13 repelling beads joined by 18 springs

Classical beads a to m move in three dimensions. Each of the springs ab, ah, aj, al, bc, bd, cd, cg, de, ef, ej, el, fg, fk, gh, gj, hi, lm has the energy r²/2, and each of the 78 pairs of beads adds −ln r, r being their distance. Springs can cross. Enclose the lowest energy E₀.

Bounds are rounded outwards (lower ones down, upper ones up), the best c down, and energies in other dimensions up. Gaps come from the printed bounds.

For any w > 0, −ln r ≥ m(w) − wr²/2 with m = (1 + ln w)/2, and equality at w = 1/r². Giving each pair a weight w leaves Σ m(w) plus a quadratic form in the positions, with the matrix Ω = L − L(w), where L is the springs' graph Laplacian and L(w) that of the weights. So Ω ⪰ 0 proves E₀ ≥ Σ m(w).

Equal weights. The degrees are 4, 3, 3, 3, 4, 3, 4, 3, 1, 3, 1, 3, 1, and det(λ − L) = λ(λ⁴ − 12λ³ + 45λ² − 62λ + 26)(λ⁴ − 12λ³ + 48λ² − 71λ + 26)². Its lowest nonzero root, 0.5349, must cover the eigenvalue 13w of L(w), so w = 0.04114 (rounded down) and E₀ ≥ −85.45.

Paths. There are 18, 30, 21, 9 pairs at graph distances D = 1, 2, 3, 4. Try w = c/D². By Cauchy–Schwarz a pair's r² is at most D times the sum of r² along a shortest path, so it loads each spring there by c/D, shared equally among such paths. The loads, divided by c, are
ah al ef el fg gh: 1 + 4/2 + 5/3 + (5/2)/4 = 5.2917
ab cg de: 1 + 5/2 + 3/3 + 1/4 = 4.75
fk hi lm: 1 + 2/2 + 5/3 + 4/4 = 4.6667
aj ej gj: 1 + 3/2 + 2/3 + 1/4 = 3.4167
bc bd cd: 1 + 2/2 + 1/3 + 1/4 = 2.5833
Loads up to 1 keep Ω ⪰ 0, so c ≈ 0.1890. The unrounded c gives m ≈ −0.3331, −1.0262, −1.4317, −1.7194 and E₀ ≥ −82.33. Testing Ω directly allows c = 0.2581, for −70.17.

Free weights. E is convex in the Gram matrix of the beads, so its minimum in 12 dimensions is easy to find, and its unrounded distances give the best w, here rounded down.
pairs | D | r | w | m
ab cg de | 1 | 2.223 | 0.202 | −0.2997
ah al ef el fg gh | 1 | 2.457 | 0.165 | −0.4009
aj ej gj | 1 | 1.522 | 0.431 | 0.0792
bc bd cd | 1 | 1.364 | 0.537 | 0.1891
fk hi lm | 1 | 2.192 | 0.208 | −0.2851
ac ad be bg ce dg | 2 | 2.884 | 0.12 | −0.5601
ae ag eg | 2 | 2.476 | 0.163 | −0.4070
ai am ek em gi gk | 2 | 4.489 | 0.0496 | −1.0019
bh bl cf ch df dl | 2 | 3.698 | 0.0731 | −0.8080
bj cj dj | 2 | 2.765 | 0.13 | −0.5201
fh fl hl | 2 | 4.737 | 0.0445 | −1.0561
fj hj jl | 2 | 2.738 | 0.133 | −0.5087
af eh gl | 3 | 4.215 | 0.0562 | −0.9394
bf cl dh | 3 | 4.487 | 0.0496 | −1.0019
bi bm ci ck dk dm | 3 | 5.649 | 0.0313 | −1.2321
fi fm hk hm il kl | 3 | 6.664 | 0.0225 | −1.3971
ij jk jm | 3 | 4.890 | 0.0418 | −1.0874
ak ei gm | 4 | 6.391 | 0.0244 | −1.3566
bk cm di | 4 | 6.582 | 0.023 | −1.3861
ik im km | 4 | 8.360 | 0.0143 | −1.6237
Ω has the diagonal 2.291, 1.073, 1.073, 1.073, 2.291, 1.943, 2.291, 1.943, 0.467, 0.793, 0.467, 1.943, 0.467, and exact elimination finds only the positive pivots 2.29, 0.795, 0.843, 0.274, 1.11, 1.56, 0.595, 0.872, 0.01, 0.08, 0.002, 0.009. So E₀ ≥ −63.012. Weights of 14 digits (0.01 s) give −62.946098, and with the best of 150 descents in 3D,
−62.946098 ≤ E₀ ≤ −62.946097.

Relative to the spring energy, which the virial theorem fixes at 39, the gap is 58% with equal weights, 50% with paths, 19% with the best c and under 0.0001% with free weights. The relaxed optimum spans 3 dimensions (numerically), with Σx² = 50.2, 50.2, 20.3 along its principal axes. The best energies found in 1D (−37.8509) and in 2D (−60.3553) obey the same bound.